Adsorbed layer on the honeycomb lattice, with a hard core, V₅, V₆, V₇ and V₈

The infinite honeycomb lattice consists of the integer points (x, y) with x − y not divisible by 3, with metric R² = x² + xy + y². Each site has an occupation n = 0 or 1, and H = Σ V nᵢnⱼ, counting each pair once, with couplings labelled by symmetry class. No two particles may form a pair of class 1, 2, 3 or 4. The particles model adatoms on the threefold hollows of a close-packed layer, ignoring any lower symmetry of the substrate.

class | R² | example | pairs per site
1 | 1 | (1,0) to (0,1) | 3/2
2 | 3 | (2,0) to (0,1) | 3
3 | 4 | (−1,0) to (1,0) | 3/2
4 | 7 | (−2,0) to (0,1) | 3
5 | 9 | (−2,0) to (1,0) | 3
6 | 12 | (−2,0) to (0,2) | 3
7 | 13 | (4,0) to (0,1) | 3
8 | 16 | (−2,0) to (2,0) | 3/2

Bound the least energy per site E₀ at each coverage θ from 0 to close packing, for (V₅, V₆, V₇, V₈) = (8, −1, −7, 6), (2, 1, −1, −1), (3, 1, 2, 2) and (3, 1, 1, 2).

With spatial averages θ = ⟨n⟩ and P = ⟨nᵢnⱼ⟩, the energy per site is E = 3V₅P₅ + 3V₆P₆ + 3V₇P₇ + (3/2)V₈P₈. An inequality that holds in every state of a small cluster can be averaged over all the cluster's symmetry images. That makes it a linear constraint on these moments in any configuration, periodic or not. Below, a, b, c, … are the values on a cluster's sites, in order, and brackets give the classes of their pairs. Coexisting domains of two structures attain the chord between their points (θ, E). Kanamori's method proves a chord to be E₀ by writing E minus the chord as a sum of nonnegative terms.

For (8, −1, −7, 6), E = 24P₅ − 3P₆ − 21P₇ + 9P₈. A search of periodic cells suggests these structures, with moments (θ, P₅, P₆, P₇, P₈):
I: the empty lattice; (0, 0, 0, 0, 0); E = 0
II: particles only where 2x + 7y ≡ 1, 14 mod 36 (24-site cell); (1/12, 0, 0, 1/24, 0); E = −7/8
III: particles only at (1,−3), (−7,0), (4,0), (0,1), (2,4), (1,8), with periods (5,5), (9,−9) (60-site cell); (1/10, 0, 1/30, 1/30, 0); E = −4/5
IV: particles only at (0,1), with periods (2,2), (−2,4) (8-site 2×2 cell); (1/8, 0, 1/8, 0, 0); E = −3/8
V: particles only at (1,0), with periods (3,0), (0,3) (6-site √3×√3 cell); (1/6, 1/6, 0, 0, 0); E = 4

On the 4-site cluster a (1,−1), b (4,0), c (0,1), d (0,2) [ac, ad, cd excluded; bd in class 6; ab, bc in 7], the integer N = a−b+c+d has ⟨N⟩ = 2θ and ⟨N²⟩ = 4θ − 2P₆ − 4P₇, so N(N−1) ≥ 0 gives L₁ = θ − P₆ − 2P₇ ≥ 0.
Chord I–II is exact, as E + (21/2)θ = (21/2)L₁ + 24P₅ + (15/2)P₆ + 9P₈ ≥ 0.
On the 12-site cluster a (0,−2), b (2,−2), c (0,−1), d (1,−1), e (−2,0), f (−1,0), g (1,0), k (2,0), l (−1,1), m (0,1), o (−2,2), p (0,2) [51 pairs excluded; am, bl, cp, do, eg, fk in 5; ak, ao, be, bp, ep, ko in 6; ap, bo, ek in 8], N = a+b+c+d+e+f+g+k+l+m+o+p has ⟨N⟩ = 12θ and ⟨N²⟩ = 12θ + 12P₅ + 12P₆ + 6P₈, so (N−1)(N−2) ≥ 0 gives L₂ = 1 − 12θ + 6P₅ + 6P₆ + 3P₈ ≥ 0.
Chord II–III is exact, as E − ((9/2)θ − 5/4) = (21/2)L₁ + (5/4)L₂ + (33/2)P₅ + (21/4)P₈ ≥ 0.
On a (0,−1), b (1,−1), c (−2,0), d (−1,0), e (1,0), f (2,0), g (−1,1), k (0,1), l (−2,2), m (0,2) [ab, ac, ad, ae, af, ag, ak, al, bc, bd, be, bf, bg, bk, bm, cd, cg, ck, cl, de, dg, dk, dl, dm, ef, eg, ek, el, em, fg, fk, fm, gk, gl, gm, kl, km, lm excluded; am, bl, ce, df in 5; cm, fl in 6; cf in 8], N = a+b+c+d+e+f+g+k+l+m has ⟨N⟩ = 10θ and ⟨N²⟩ = 10θ + 8P₅ + 4P₆ + 2P₈, so (N−1)(N−2) ≥ 0 gives L₃ = 1 − 10θ + 4P₅ + 2P₆ + P₈ ≥ 0.
Chord III–IV is not proved: E − (17θ − 95/36) = (21/2)L₁ + (5/9)L₂ + (25/12)L₃ + (37/3)P₅ + (21/4)P₈ ≥ 0 falls 5/36 short, at moments (1/9, 0, 1/18, 1/36, 0) for which no structure was found.
On a (1,0), b (4,0), c (0,1), d (0,2) [ac, ad, cd excluded; ab in 5; bd in 6; bc in 7], N = a−b+c+d has ⟨N⟩ = 2θ and ⟨N²⟩ = 4θ − 2P₅ − 2P₆ − 2P₇, so N(N−1) ≥ 0 gives L₄ = θ − P₅ − P₆ − P₇ ≥ 0.
On a (−2,0), b (1,0), c (2,0), d (0,2) [bc, bd, cd excluded; ab in 5; ad in 6; ac in 8], N = b+c+d−a has ⟨N⟩ = 2θ and ⟨N²⟩ = 4θ − 2P₅ − 2P₆ − 2P₈, so N(N−1) ≥ 0 gives L₅ = θ − P₅ − P₆ − P₈ ≥ 0.
Chord IV–V is exact, as E − (105θ − 27/2) = (27/2)L₃ + 21L₄ + 9L₅ + (9/2)P₈ ≥ 0.
Also 1/6 − θ = (1/6)L₃ + (2/3)L₅ + (1/3)P₆ + (1/2)P₈, so V is close-packed.

So at chemical potential μ the ground state has θ = 1/12 for −21/2 < μ < 9/2. This leaves out the structures next to an unproved chord. A linear program at fixed θ also bounds E₀, starting from the range that the one-site moment leaves each term alone (Fréchet's inequalities). The table gives its bound at the θ of II, III, IV and V as larger clusters are admitted, and the worst gap there, relative to |E| = 4 of V.

θ | 1/12 | 1/10 | 1/8 | 1/6 | gap
each term alone (Fréchet) | −2 | −12/5 | −3 | −4 | 200%
plus L on ≤ 4 sites | −7/8 | −21/20 | −21/16 | −7/4 | 144%
plus L on ≤ 10 sites | −7/8 | −21/20 | −3/8 | 4 | 6.3%
plus L on ≤ 12 sites | −7/8 | −4/5 | −3/8 | 4 | 0

For (2, 1, −1, −1), E = 6P₅ + 3P₆ − 3P₇ − (3/2)P₈. The candidates are:
I: θ = 0, E = 0
VI: particles only where 4x − y ≡ 1, 17 mod 33 (22-site cell); (1/11, 0, 0, 1/33, 1/33); E = −3/22
VII: particles only where 7x − y ≡ 1, 5 mod 24 (16-site cell); (1/8, 1/24, 0, 1/24, 1/12); E = 0
V: θ = 1/6, E = 1

On a (0,−1), b (1,−1), c (−1,0), d (1,0), e (2,0), f (2,1), g (3,1), k (3,2), l (−2,3), m (2,3), o (−1,4), add these lines, whose means follow the arrows:
  l + o → 2θ
  ce + em → 2P₅
  bg − (do + fl) → −P₆
  −(bl + el + eo + go) → −4P₇
  −(co + lm) → −2P₈
  ag + bk − (bo + gl) → 0, in a further class 9, with R² = 19
  bm + cg − (ao + kl) → 0, in a further class 10, with R² = 21
Over 64 allowed states the least sum is 0, so L₆ = 2θ + 2P₅ − P₆ − 4P₇ − 2P₈ ≥ 0.
Chord I–VI is exact, as E + (3/2)θ = (3/4)L₆ + (9/2)P₅ + (15/4)P₆ ≥ 0.
On a (2,−2), b (3,−2), c (0,−1), d (1,−1), e (3,−1), f (−1,0), g (1,0), k (2,0), l (−1,1), m (0,1), o (2,1), p (0,2), r (1,2) [57 pairs excluded; al, ao, bm, ce, cp, dr, ep, fk, lo in 5; ap, bf, br, co, el, fr in 6; ar, bl, bp, cr, ef, fo in 7], N = a+b+c+d+e+f+g+k+l+m+o+p+r has ⟨N⟩ = 13θ and ⟨N²⟩ = 13θ + 18P₅ + 12P₆ + 12P₇, so (N−1)(N−2) ≥ 0 gives L₇ = 1 − 13θ + 9P₅ + 6P₆ + 6P₇ ≥ 0.
Chord VI–VII is exact, as E − (4θ − 1/2) = (1/4)L₂ + (9/8)L₆ + (1/4)L₇ + (9/8)P₆ ≥ 0.
On a (1,−1), b (1,0), c (4,0), d (0,1) [ab, ad, bd excluded; bc in 5; ac, cd in 7], N = a+b−c+d has ⟨N⟩ = 2θ and ⟨N²⟩ = 4θ − 2P₅ − 4P₇, so N(N−1) ≥ 0 gives L₈ = θ − P₅ − 2P₇ ≥ 0.
Chord VII–V is exact, as E − (24θ − 3) = 3L₃ + (9/2)L₅ + (3/2)L₈ + (3/2)P₆ ≥ 0.
So θ = 1/11 for −3/2 < μ < 4 and θ = 1/8 for 4 < μ < 24. At θ = 1/6 the linear program's bound, with Fréchet's inequalities always kept, drops from 1 to 2/3 without L₃ and 5/12 without L₅. No other single L matters there.

For (3, 1, 2, 2), E = 9P₅ + 3P₆ + 6P₇ + 3P₈. The candidates are:
I: θ = 0, E = 0
VIII: particles only where 4x − y ≡ 1 mod 21 (14-site √7×√7 cell); (1/14, 0, 0, 0, 0); E = 0
IX: particles only at (0,−5), (2,−3), (−2,−1), (4,−1), (0,1), (−4,3), (2,4), (−2,6), (0,8), with periods (7,7), (−7,14) (98-site 7×7 cell); (9/98, 0, 2/49, 0, 0); E = 6/49
IV: θ = 1/8, E = 3/8
V: θ = 1/6, E = 3/2

Chord I–VIII is exact, as E = 9P₅ + 3P₆ + 6P₇ + 3P₈ ≥ 0.
On a (2,−2), b (3,−2), c (0,−1), d (1,−1), e (3,−1), f (4,−1), g (−1,0), k (1,0), l (2,0), m (4,0), o (−1,1), p (0,1), r (2,1), s (3,1), t (0,2), u (1,2), v (−1,3), w (1,3), add:
  −(c + f + g + m) − 2(a + b + d + e + k + l + o + p + r + s + t + u) → −28θ
  2(ao + ar + bp + bs + ce + df + du + et + or + ps) + ct + fu + gl + gv + km + mw → 26P₅
  2(am + at + bg + bu + ds + eo) + cr + fp + gu + mt → 16P₆
  2(as + au + bo + bt + dm + eg) + cu + cv + ft + fw + gr + mp → 18P₇
  2os → 2P₈
  cs + fo − (gw + mv) → 0, in class 9
  gs + mo − (cw + fv) → 0, in class 10
Over 130 allowed states the least sum is −2, so L₉ = 1 − 14θ + 13P₅ + 8P₆ + 9P₇ + P₈ ≥ 0.
Chord VIII–IX is not proved: E − (6θ − 9/20) = (3/10)L₇ + (3/20)L₉ + (87/20)P₅ + (57/20)P₇ + (57/20)P₈ ≥ 0 falls 3/140 short.
On a (2,−2), b (0,−1), c (1,−1), d (3,−1), e (−1,0), f (1,0), g (2,0), k (−1,1), l (0,1), m (2,1), o (0,2), p (1,2) [50 pairs excluded; ak, am, bd, bo, cp, do, eg, km in 5; ao, bm, dk, ep in 6; ap, bp, de, em in 7], N = a+b+c+d+e+f+g+k+l+m+o+p has ⟨N⟩ = 12θ and ⟨N²⟩ = 12θ + 16P₅ + 8P₆ + 8P₇, so (N−1)(N−2) ≥ 0 gives L₁₀ = 1 − 12θ + 8P₅ + 4P₆ + 4P₇ ≥ 0.
Chord IX–IV is not proved: E − ((99/13)θ − 159/260) = (9/65)L₉ + (123/260)L₁₀ + (222/65)P₅ + (186/65)P₇ + (186/65)P₈ ≥ 0 falls 9/260 short, at moments (1/10, 0, 1/20, 0, 0) for which no structure was found.
Chord IV–V is exact, as E − (27θ − 3) = 3L₃ + 3L₄ + 9P₇ ≥ 0.
At θ = 1/6 the linear program's bound drops from 3/2 to 1 without L₃. No other single L matters there.

For (3, 1, 1, 2), E = 9P₅ + 3P₆ + 3P₇ + 3P₈. The candidates are:
I: θ = 0, E = 0
VIII: θ = 1/14, E = 0
X: particles only where 7x − y ≡ 1, 20 mod 30 (20-site cell); (1/10, 0, 1/30, 1/60, 0); E = 3/20
IV: θ = 1/8, E = 3/8
V: θ = 1/6, E = 3/2

Chord I–VIII is exact, as E = 9P₅ + 3P₆ + 3P₇ + 3P₈ ≥ 0.
On a (2,−2), b (3,−2), c (0,−1), d (1,−1), e (3,−1), f (4,−1), g (−1,0), k (1,0), l (2,0), m (4,0), o (−1,1), p (0,1), r (2,1), s (3,1), t (0,2), u (1,2), v (3,2), w (−1,3), β (1,3), γ (2,3), ζ (−1,4), η (0,4), add:
  −(c + g + ζ + η) − 2(o + w) − 3(a + d + β + γ) − 4(b + f + m + v) − 6(e + k + l + p + r + s + t + u) → −84θ
  6(et + ps) + 4(bp + bs + ev + fu + km + tv) + 3(ar + ce + df + du + gl + kβ + lγ + mβ + rζ + sη) + 2(ao + lw + or + wγ) + ct + pη → 76P₅
  4(bu + fp + kv + mt) + 3(am + at + bg + ds + eβ + fγ + pγ + vζ) + 2(eo + sw) + cr + gu + kζ + lη → 48P₆
  4(bt + ft + mp + pv) + 3(as + au + dm + eg + eγ + fβ + kγ + sζ) + 2(bo + vw) + cu + gr + kη + lζ → 48P₇
  2(bv + ew + os) + cf + mη − 2gζ → 6P₈
  bβ + cs + dv + eη − 2(dζ + gβ) → 0, in class 9
  av + bγ + cm + eζ + fg + fη + gs + mζ − 2(cβ + cζ + dη + gη) → 0, in class 10
  fζ + gm − 2cη → 0, in a further class 11, with R² = 25
Over 311 allowed states the least sum is −6, so L₁₁ = 3 − 42θ + 38P₅ + 24P₆ + 24P₇ + 3P₈ ≥ 0.
Chord VIII–X is exact, as E − ((21/4)θ − 3/8) = (1/8)L₁₁ + (17/4)P₅ + (21/8)P₈ ≥ 0.
Chord X–IV is exact, as E − (9θ − 3/4) = (3/4)L₁₀ + 3P₅ + 3P₈ ≥ 0.
Chord IV–V is exact, as E − (27θ − 3) = 3L₃ + 3L₄ + 6P₇ ≥ 0.
So θ = 1/14 for 0 < μ < 21/4, θ = 1/10 for 21/4 < μ < 9 and θ = 1/8 for 9 < μ < 27. At θ = 1/6 the linear program's bound drops from 3/2 to 1 without L₃. No other single L matters there.

The searches whose results were kept took 2 s.